Choosing N-representability conditions beyond P, Q and G: the valence electrons of CaS⁻ at 4.30 Å

CaS⁻, with its nuclei 4.30 Å apart along z. We keep 9 electrons in 8 localized ROHF/def2-TZVP orbitals of the doublet, and freeze the other 28. Filled in the mean field: 1 = s(Ca), 2 = s(S), 3 = px(S), 4 = py(S). Half filled: 5 = pz(S). Empty: 6 = px(Ca), 7 = py(Ca), 8 = pz(Ca).

H = Σ h_pq E_pq + ½ Σ (pq|rs)(E_pq E_rs − δ_qr E_ps), where E_pq = a_p†a_q + b_p†b_q, and a and b annihilate up and down electrons. Our bounds are for this finite model, defined by these rounded integrals, with h_pq = h_qp, (pq|rs) = (qp|rs) = (rs|pq) and all others zero. Repulsion integrals under 3 were replaced by their mean field. All energies are in millihartree.
h11 = −1054, h22 = −3320, h33 = −2677, h44 = −2677, h55 = −2703, h66 = −998, h77 = −998, h88 = −1229, h12 = −33, h15 = 119, h18 = −171, h25 = 22, h28 = 122, h36 = 123, h47 = 123, h58 = −233
(11|11) = 211, (11|22) = 108, (11|33) = 107, (11|44) = 107, (11|55) = 113, (11|66) = 196, (11|77) = 196, (11|88) = 190, (22|22) = 510, (22|33) = 446, (22|44) = 446, (22|55) = 449, (22|66) = 116, (22|77) = 116, (22|88) = 159, (33|33) = 431, (33|44) = 384, (33|55) = 386, (33|66) = 115, (33|77) = 114, (33|88) = 152, (44|44) = 431, (44|55) = 386, (44|66) = 114, (44|77) = 115, (44|88) = 152, (55|55) = 438, (55|66) = 119, (55|77) = 119, (55|88) = 164, (66|66) = 204, (66|77) = 180, (66|88) = 180, (77|77) = 204, (77|88) = 180, (88|88) = 207
(16|16) = 44, (17|17) = 44, (18|18) = 36, (23|23) = 95, (24|24) = 95, (25|25) = 96, (28|28) = 6, (34|34) = 23, (35|35) = 23, (36|36) = 3, (45|45) = 23, (47|47) = 3, (58|58) = 13, (67|67) = 12, (68|68) = 13, (78|78) = 13
(11|15) = 6, (11|18) = −7, (11|25) = −13, (11|36) = 4, (11|47) = 4, (11|58) = −13, (22|12) = 4, (22|15) = −20, (22|18) = 25, (22|25) = 3, (22|28) = −26, (22|36) = −27, (22|47) = −27, (22|58) = 54, (33|12) = 3, (33|15) = −17, (33|18) = 25, (33|28) = −20, (33|36) = −25, (33|47) = −21, (33|58) = 42, (44|12) = 3, (44|15) = −17, (44|18) = 25, (44|28) = −20, (44|36) = −21, (44|47) = −25, (44|58) = 42, (55|12) = 4, (55|15) = −20, (55|18) = 27, (55|28) = −19, (55|36) = −20, (55|47) = −20, (55|58) = 48, (66|15) = 3, (66|18) = 7, (66|25) = −12, (66|36) = 5, (66|47) = 4, (66|58) = −11, (77|15) = 3, (77|18) = 7, (77|25) = −12, (77|36) = 4, (77|47) = 5, (77|58) = −11, (88|15) = −3, (88|18) = 16, (88|25) = −22, (88|58) = −10
(12|25) = −4, (15|18) = −6, (15|25) = 3, (16|23) = 4, (16|38) = 3, (16|56) = 3, (16|68) = 7, (17|24) = 4, (17|48) = 3, (17|57) = 3, (17|78) = 7, (18|25) = −6, (23|26) = −9, (23|38) = −3, (23|68) = 4, (24|27) = −9, (24|48) = −3, (24|78) = 4, (25|28) = 18, (25|36) = −3, (25|47) = −3, (25|58) = 4, (28|58) = −5, (35|38) = 4, (36|58) = −5, (45|48) = 4, (47|58) = −5

How cheaply can we bound the energy E of the lowest doublet to within 1.5? The variational 2-RDM (two-electron reduced density matrix) lower bound, or bootstrap, is a semidefinite program. Its unknowns are the one- and two-body moments (expectation values), and it minimizes ⟨H⟩ under conditions that the true state meets. The moments that it finds, the minimizer, need not be those of any state. They can be taken real, and averaged over spin rotations and the changes of orbitals' signs that leave H unchanged. For an open shell, averaging over rotations makes the program smaller but the bound weaker. We start with the sum rules ⟨N⟩ = 9, ⟨E_pq N⟩ = 9⟨E_pq⟩ and ⟨S²⟩ = ¾, and with ⟨O†O⟩ ≥ 0 for every O that removes two electrons (the P condition), adds two (Q) or moves one (G). At each step we try further conditions, going on to larger ones, up to a limit, if none gains much. We shortlist them by their results, and from that list keep the cheapest that meets the target, or else the cheapest that gains at least half as much as the best.

For orbital 1, say, α1 = a1†a1, β1 = b1†b1, α1′ = 1 − α1, n1 = E11, m1 = 2 − n1, q1 = n1 − 1, S1 is its spin, and z1, s1 and d1 project on zero, single and double occupation. A configuration lists the number of electrons in each orbital. The upper bound comes from a trial state, here the lowest doublet eigenvector, at −12105.67. Its main configurations, with their weights rounded down, are 22221000 91.9%, 02221200 3.1%, 02221020 3.1%, 02221002 1.1%, 12221001 0.25%, 02222001 0.07%. Numbers are computed in floating point unless they are called proved. Proved bounds are rounded outwards. Unproved energies and gains can be off by 1 in their last digit, as we round them so that they add up. Working uses the printed numbers, an expectation value given without working uses the unrounded moments, and a 0 may be a small number rounded.

Step 1. P, Q and G give −12113.84, which leaves a gap of 8.17. We show a few of the moments, rounded, in units of 10⁻⁴. We mostly pick ones that differ a lot from the trial state's, or that a test below depends on.
moment | meaning | trial state | minimizer
d8 | pz(Ca) doubly occupied | 117 | 298
m3 | holes in px(S) | 13 | 2402
q5 | excess electrons in pz(S) | 6 | 3985
s5 | pz(S) singly occupied | 9972 | 5923
S5·S8 | spin correlation of pz(S) and pz(Ca) | 1 | −328
E85 | an electron from pz(S) to pz(Ca) | 70 | −722
E81² | a pair from s(Ca) to pz(Ca) | −2068 | −2935
Against the trial state, the minimizer changes the terms of H that move no electrons by +14.1. Among the others, it saves most on moving an electron from pz(S) to pz(Ca) (−5.3), then a pair from s(Ca) to pz(Ca) (−3.1), then a pair from s(Ca) to px(Ca) (−2.2).

Erdahl's T1 condition is ⟨O†O + OO†⟩ ≥ 0 for any sum O of products of three annihilators. The three-body terms cancel. T2 is like T1, but for products of a creator followed by two annihilators. The negative eigenvalues of the whole T1 matrix, over spin orbitals, add up to −2539 in those units, with most weight on products of the orbitals 158 (23%), 118 (11%), 116 (9%) and 117 (9%). Those of T2 add up to −18600, led by 8†58 (5%), 6†58 (3%), 7†58 (3%) and 6†36 (2%).

To find the numbered tests, we scan thousands of simple inequalities at the minimizer, and pick a few that it breaks, favouring short ones with a large estimated gain.

(1) An odd number of electrons in pz(S) leaves a net spin. With Y = q5 and T = S5 + 2 S8, Y + 2Tz is odd, so its square is at least 1, and averaging over rotations gives 3Y² + 4T² ≥ 3.
⟨Y²⟩ = ⟨1 − s5⟩ = 10000 − 5923 = 4077
⟨T²⟩ = ⟨¾ s5 + 3 s8 + 4 S5·S8⟩ = ¾(5923) + 3(149) + 4(−328) ≈ 3577
⟨3Y² + 4T² − 3⟩ = 3(4077) + 4(3577) − 30000 = −3461, which is impossible. The trial state gives 620. Mixing in 3461/4081 ≈ 85% of the trial state would repair it, so alone it can close at most that much of the gap.

(2) The spin of pz(Ca) can't pair fully with py(S) and pz(S) at once. They have spin j ≤ 1, and its product with a spin ½ is at least −(j + 1)/2. So S8·(S4 + S5) ≥ −s8.
⟨s8 + S4·S8 + S5·S8⟩ = 149 + (−84) + (−328) = −263, which is impossible. The trial state gives 49. So alone it can close at most 263/312 ≈ 84% of the gap.

T2′ extends T2 by letting each of its two squares add its own single annihilators, on any of the same orbitals, to O. Braces limit O to some orbitals. Three sets in braces give the orbitals for each of O's three factors. Doublet or quartet limits O to that spin. We can ask that a few orbitals have a positive reduced density matrix, with only the electron numbers and spins that the other orbitals can complete. Its higher moments are new unknowns, shared with any other condition on those orbitals.
A condition's cost is its number of Lagrange multipliers: one for an equation or inequality, and r(r + 1)/2 for each spin block with r rows, which makes 6304 for P, Q and G. Its least eigenvalue is that of its matrix at the current minimizer, in the moments' units, with a row for each distinct product of operators. Its gain is the rise in the bound when we add it and solve again. A density matrix has a row for each allowed state. Higher moments are chosen to make the least eigenvalue as large as possible, even where kept conditions share them.
To search for good orbitals for a type of condition, we estimate the gains of many choices, solve with up to three of the most promising, and list the best. Other candidates may just take the orbitals of a numbered test. In all we solve with 13 conditions, and list 9.
condition | cost | least eigenvalue | gain
(1) alone | 1 | – | 0.31
(2) alone | 1 | – | 0.31
(1) for every choice of orbitals | 56 | – | 0.43
T2′ on {8}†{1,5}{1,8} | 97 | −173 | 0.43
density matrix of {4,5,8} | 105 | −10 | 0.40
doublet T1 on {1,5,6}{1,5,6}{3,5,6,8} | 351 | −125 | 0.12
T2 on {1,5,8} | 423 | −195 | 0.61
doublet T2 on {4,7,8}†{5,8}{1,4,7,8} | 1035 | −151 | 0.31
T1 on {7,8}{1,4,5,6,7}{1,4,5,6,8} | 1411 | −166 | 1.15
We keep T2 on {1,5,8}, and the gap falls to 7.56.

Step 2.
moment | meaning | trial state | minimizer
q5 | excess electrons in pz(S) | 6 | 3697
m1n8 | holes in s(Ca) times electrons in pz(Ca) | 516 | 1204
m3q5 | holes in px(S) times excess electrons in pz(S) | 2 | 1969
S4·S7 | spin correlation of py(S) and py(Ca) | −6 | −261
E85 | an electron from pz(S) to pz(Ca) | 70 | −546

The negative eigenvalues of T1 add up to −1867, led by 118 (13%), 116 (11%), 117 (11%) and 136 (11%). Those of T2 add up to −15185, led by 6†36 (4%), 7†47 (4%), 6†47 (3%) and 7†36 (3%).

(3) The spin of py(S) can couple to py(Ca) only while that holds one electron, and S4·S7 is −¾ in a singlet and ¼ in a triplet. So S4·S7 ≥ −¾ s7.
⟨¾ s7 + S4·S7⟩ = ¾(155) + (−261) ≈ −145, which is impossible. The trial state gives 2.2.

(4) An odd number of electrons in s(Ca), px(Ca), py(Ca) and pz(Ca) leaves a net spin. With Y = m1 − n6 − n7 − n8 + 1 and T = S1 − S6 − S7 + S8, Y + 2Tz is odd, so 3Y² + 4T² ≥ 3.
⟨Y²⟩ = ⟨1 + 3 m1 − n6 − n7 − n8 + 2 z1 + 2 d6 + 2 d7 + 2 d8 − 2 m1n6 − 2 m1n7 − 2 m1n8 + 2 n6n7 + 2 n6n8 + 2 n7n8⟩ = 10000 + 3(1991) − 1041 − 1041 − 763 + 2(956) + 2(443) + 2(443) + 2(277) − 2(1806) − 2(1806) − 2(1204) + 2(155) + 2(181) + 2(181) = 8768
⟨T²⟩ = ⟨¾ s1 + ¾ s6 + ¾ s7 + ¾ s8 − 2 S1·S6 − 2 S1·S7 + 2 S1·S8 + 2 S6·S7 − 2 S6·S8 − 2 S7·S8⟩ = ¾(80) + ¾(155) + ¾(155) + ¾(209) − 2(9) − 2(9) + 2(−28) + 2(27) − 2(27) − 2(27) ≈ 303
⟨3Y² + 4T² − 3⟩ = 3(8768) + 4(303) − 30000 = −2484, which is impossible. The trial state gives 203.

(5) X = m3 + m4 − q5, or 5 less the electrons in px(S), py(S) and pz(S), takes integer values, so X² ≥ X.
⟨X⟩ = ⟨m3 + m4 − q5⟩ = 2269 + 2269 − 3697 = 841
⟨X²⟩ = ⟨1 + m3 + m4 + 2 z3 + 2 z4 − s5 + 2 m3m4 − 2 m3q5 − 2 m4q5⟩ = 10000 + 2269 + 2269 + 2(13) + 2(13) − 6256 + 2(6) − 2(1969) − 2(1969) = 470
⟨½X(X − 1)⟩ = ½(470) − ½(841) = −185.5, which is impossible. The trial state gives 16.2.

We solve with 13 conditions, and list 9.
condition | cost | least eigenvalue | gain
(3) alone | 1 | – | 0.05
density matrix of {3,4,5} | 105 | −1.7 | 0.80
doublet T2 on {6,7}†{3,4}{6,7} | 136 | −211 | 0.20
doublet T1 on {1,6}{1,7}{3,4,8} | 231 | −111 | 0.11
T1 on {1,6}{1,7}{3,4,8} | 276 | −111 | 0.11
T2′ on {6,7}†{3,4}{6,7} | 336 | −214 | 0.30
T2 on {4,6,7} | 423 | −121 | 0.10
density matrix of {1,6,7,8} | 944 | −3.2 | 2.31
T1 on {7,8}{1,4,5,6,7}{1,4,5,6,8} | 1411 | −131 | 0.82
We keep the density matrix of {1,6,7,8}, and the gap falls to 5.25.

Step 3.
moment | meaning | trial state | minimizer
q5 | excess electrons in pz(S) | 6 | 3937
s5 | pz(S) singly occupied | 9972 | 6012
S1·S3 | spin correlation of s(Ca) and px(S) | 0 | 168
S1·S4 | spin correlation of s(Ca) and py(S) | 0 | 168
E85 | an electron from pz(S) to pz(Ca) | 70 | −626

The negative eigenvalues of T1 add up to −2465, led by 136 (17%), 147 (17%), 137 (10%) and 146 (10%). Those of T2 add up to −11415, led by 6†36 (5%), 7†47 (5%), 1†13 (4%) and 1†14 (4%).

(6) While s(Ca) holds one electron, the other orbitals have spin 0 or 1, to make ½ in all. Then S1·S = ½(S² + S1² − (S − S1)²) is ¾ or −¼. So S1·S ≤ ¾ s1.
⟨S1·S⟩ = ⟨¾ s1 + S1·S2 + S1·S3 + S1·S4 + S1·S5 + S1·S6 + S1·S7 + S1·S8⟩ = ¾(182) + (−2) + 168 + 168 + (−2) + 11 + 11 + (−12) = 478.5
⟨¾ s1 − S1·S⟩ = ¾(182) − 478.5 = −342, which is impossible. The trial state gives 27.9.

We solve with 21 conditions, and list 12. From a long list like this one we also drop some at random, but never the best of all.
condition | cost | least eigenvalue | gain
(6) alone | 1 | – | 0.39
(6) for every choice of orbitals | 8 | – | 0.39
doublet T1 on {1}{6,7}{3,4,7} | 66 | −199 | 0.39
T1 on {1}{6,7}{3,4,7} | 81 | −199 | 0.39
T2′ on {6,7}†{3,4}{6,7} | 336 | −167 | 0.65
T2 on {1,4,7} | 423 | −158 | 0.18
T1 on {7,8}{1,4,5,6,7}{1,4,5,6,8} | 1411 | −200 | 0.31
density matrices of {1,3,4,7} and {3,4,6,7} | 1888 | −4.4 | 1.39
T2 on {6,7,8}†{6,7,8}{3,4,5,8} | 2976 | −168 | 0.79
T1 on {1,3,4,5,6,7,8} | 6958 | −219 | 0.66
T2′ on {1,6,7,8}†{3,4,5}{1,6,7,8} | 7281 | −177 | 0.83
quartet T2 on {1,3,4,6,7,8}†{1,4,5,6,7,8}{3,4,5,6,7,8} | 8001 | −145 | 1.07
The last addition has raised the gain of T2′ on {6,7}†{3,4}{6,7} from 0.30 to 0.65. We keep the density matrices of {1,3,4,7} and {3,4,6,7}, and the gap falls to 3.86.

Step 4.
moment | meaning | trial state | minimizer
q5 | excess electrons in pz(S) | 6 | 3785
s5 | pz(S) singly occupied | 9972 | 6149
z2 | s(S) empty | 2 | 6
E85 | an electron from pz(S) to pz(Ca) | 70 | −656
E52n8 | an electron from s(S) to pz(S), times electrons in pz(Ca) | 13 | 79
Against the trial state, the minimizer changes the terms of H that move no electrons by +9.3. Among the others, it saves most on moving an electron from pz(S) to pz(Ca) (−3.6), then an electron from px(S) to px(Ca) (−1.5), then an electron from s(Ca) to pz(S) (−1.2).

The negative eigenvalues of T1 add up to −406, led by 117 (23%), 116 (20%), 118 (16%) and 558 (8%). Those of T2 add up to −3164, led by 6†58 (5%), 8†58 (4%), 1†11 (4%) and 6†36 (4%).

(7) This tests the amplitude for moving an electron from s(S) to pz(S) with the T2 operators u = b2†a2a8 and v = b5†a2a8, writing (u,v) for ⟨u†v + vu†⟩.
(u,u) = ⟨α2β2′α8 + α2′β2α8′⟩ = ⟨½ m2 − z2 + ⅔ S2·S8⟩ = ½(14) − 6 + ⅔(−2) ≈ −0.3, which is already impossible
(v,v) = ⟨α2β5′α8 + α2′β5α8′⟩ = ⟨¼ m2 + ¼ n8 + ¼ m2q5 − ¼ m2n8 − ¼ q5n8 + ⅓ S2·S5 + ⅓ S2·S8 + ⅓ S5·S8⟩ = ¼(14) + ¼(614) + ¼(10) − ¼(23) − ¼(−15) + ⅓(−1) + ⅓(−2) + ⅓(−135) = 111.5
(u,v) = ⟨b5†b2α2′ − b5†b2α8⟩ = ⟨½ E52m2 − ⅓ E52n8 − ⅙ E82E58⟩ = ½(0) − ⅓(79) − ⅙(−58) ≈ −16.7
For O = 7u + v, (O,O) = 49(−0.3) + 111.5 + 14(−16.7) = −137, which is impossible. The trial state gives 116.

We solve with 12 conditions, and list 10.
condition | cost | least eigenvalue | gain
(7) with any coefficients | 3 | −2.9 | 0.04
(7) for every choice of orbitals | 336 | – | 0.03
density matrices of {1,2,8}, {2,3,8}, {2,4,8} and {2,5,8} | 420 | −0.25 | 0.13
T2′ on {1,2,5,8}†{2,8}{1,2,5,8} | 1806 | −5.4 | 0.11
T2 on {1,2,5,8} | 2380 | −6.8 | 0.12
doublet T1 on {6,7,8}{1,3,5,6,7,8}{1,2,3,4,5,7,8} | 6786 | −58 | 0.13
doublet T1 | 14196 | −62 | 0.26
all of T1 | 15792 | −62 | 0.26
T2′ on {1,2,5,6,7,8}†{1,5,8}{2,3,6,7,8} | 21336 | −56 | 0.51
T2 on {1,2,5,6,7,8}†{1,5,6,8}{1,2,3,4,6,7} | 42981 | −61 | 0.61
We keep T2′ on {1,2,5,6,7,8}†{1,5,8}{2,3,6,7,8}, and the gap falls to 3.35.

Step 5.
moment | meaning | trial state | minimizer
m4 | holes in py(S) | 13 | 2748
q5 | excess electrons in pz(S) | 6 | 3824
s5 | pz(S) singly occupied | 9972 | 6120
E63 | an electron from px(S) to px(Ca) | 283 | 473
E85 | an electron from pz(S) to pz(Ca) | 70 | −556

The negative eigenvalues of T1 add up to −269, led by 117 (32%), 118 (19%), 116 (10%) and 157 (8%). Those of T2 add up to −2015, led by 7†57 (6%), 8†58 (5%), 7†47 (5%) and 1†15 (5%).

condition | cost | least eigenvalue | gain
T2′ on {1,4,7,8}†{1,2,5,7,8}{1,4,5,7,8} | 12856 | −65 | 0.19
doublet T1 | 14196 | −64 | 0.14
all of T1 | 15792 | −64 | 0.14
T2 on {1,2,5,6,7,8}†{1,5,6,8}{1,2,3,4,6,7} | 42981 | −40 | 0.29
We keep T2′ on {1,4,7,8}†{1,2,5,7,8}{1,4,5,7,8}, and the gap falls to 3.16.

Step 6.
moment | meaning | trial state | minimizer
m3 | holes in px(S) | 13 | 2463
q5 | excess electrons in pz(S) | 6 | 3820
s5 | pz(S) singly occupied | 9972 | 6128
E63 | an electron from px(S) to px(Ca) | 283 | 499
E85 | an electron from pz(S) to pz(Ca) | 70 | −538

The negative eigenvalues of T1 add up to −186, led by 117 (26%), 116 (20%), 118 (15%) and 558 (11%). Those of T2 add up to −992, led by 8†58 (7%), 1†11 (7%), 6†36 (5%) and 1†15 (4%).

condition | cost | least eigenvalue | gain
doublet T1 | 14196 | −34 | 0.09
all of T1 | 15792 | −34 | 0.09
T2′ on {1,2,6,7,8}†{1,2,6,7,8}{1,3,4,5,6,7,8} | 48916 | −79 | 0.83
We keep T2′ on {1,2,6,7,8}†{1,2,6,7,8}{1,3,4,5,6,7,8}, and the gap falls to 2.33.

Step 7.
moment | meaning | trial state | minimizer
m3 | holes in px(S) | 13 | 2158
q5 | excess electrons in pz(S) | 6 | 3672
s5 | pz(S) singly occupied | 9972 | 6282
E63 | an electron from px(S) to px(Ca) | 283 | 484
E85 | an electron from pz(S) to pz(Ca) | 70 | −388
Against the trial state, the minimizer changes the terms of H that move no electrons by +7.33. Among the others, it saves most on moving an electron from pz(S) to pz(Ca) (−3.27), then an electron from px(S) to px(Ca) (−1.19), then an electron from py(S) to py(Ca) (−1.19).

The negative eigenvalues of T1 add up to −2, led by 288 (52%), 558 (21%), 118 (9%) and 266 (6%). Those of T2 add up to −614, led by 8†58 (13%), 6†56 (7%), 6†36 (6%) and 7†47 (5%).

condition | cost | least eigenvalue | gain
T2 on {1,3,4,5,8} | 9150 | −15 | 0.05
all of T1 | 15792 | −0.76 | 0.01
T2′ on {1,4,6,7,8}†{1,3,4,5,8}{1,3,4,5,6,7} | 32545 | −52 | 0.59
doublet T2 on {1,2,5,6,7,8}†{1,5,6,7,8}{1,2,3,4,5,6,8} | 52650 | −13 | 0.31
The last addition has cut the gain of all of T1 from 0.09 to 0.01. We keep T2′ on {1,4,6,7,8}†{1,3,4,5,8}{1,3,4,5,6,7}, and the gap falls to 1.74.

In one more step we solve with 3 conditions, but the one that we would keep narrows the gap by only 3%. We stop without it.

These seven additions cost 118908, and fall short of the target. Leaving out each addition in turn would lose 0.00, 0.54, 0.06, 0.03, 0.00, 0.52 and 0.59. For comparison, P, Q and G would leave 6.28 with all of T1 at a cost of 15792, or 0.88 with all of T2′ at a cost of 164856.

For the member of the multiplet with Sz = S, which S₊ annihilates, instead of the average over rotations, P, Q and G alone would cost 18200 and leave an energy gap of 5.73.

For the conditions that we kept, the Lagrange multipliers write H as a constant plus terms with nonnegative expectation values (a sum-of-squares certificate, too long to print). Rounding them and the trial state, checking in exact arithmetic and rounding the result outwards proves −12107.41 ≤ E ≤ −12105.66.
Evaluating the certificate in the trial state shows where the remaining gap is, rounded so as to add up: 0.07 in P, 0.19 in Q, 0.32 in G, 0.04 in T2 on {1,5,8}, 0.10 in the density matrix of {1,6,7,8}, 0.04 in the density matrices of {1,3,4,7} and {3,4,6,7}, 0.10 in T2′ on {1,2,5,6,7,8}†{1,5,8}{2,3,6,7,8}, 0.02 in T2′ on {1,4,7,8}†{1,2,5,7,8}{1,4,5,7,8}, 0.26 in T2′ on {1,2,6,7,8}†{1,2,6,7,8}{1,3,4,5,6,7,8} and 0.60 in T2′ on {1,4,6,7,8}†{1,3,4,5,8}{1,3,4,5,6,7}.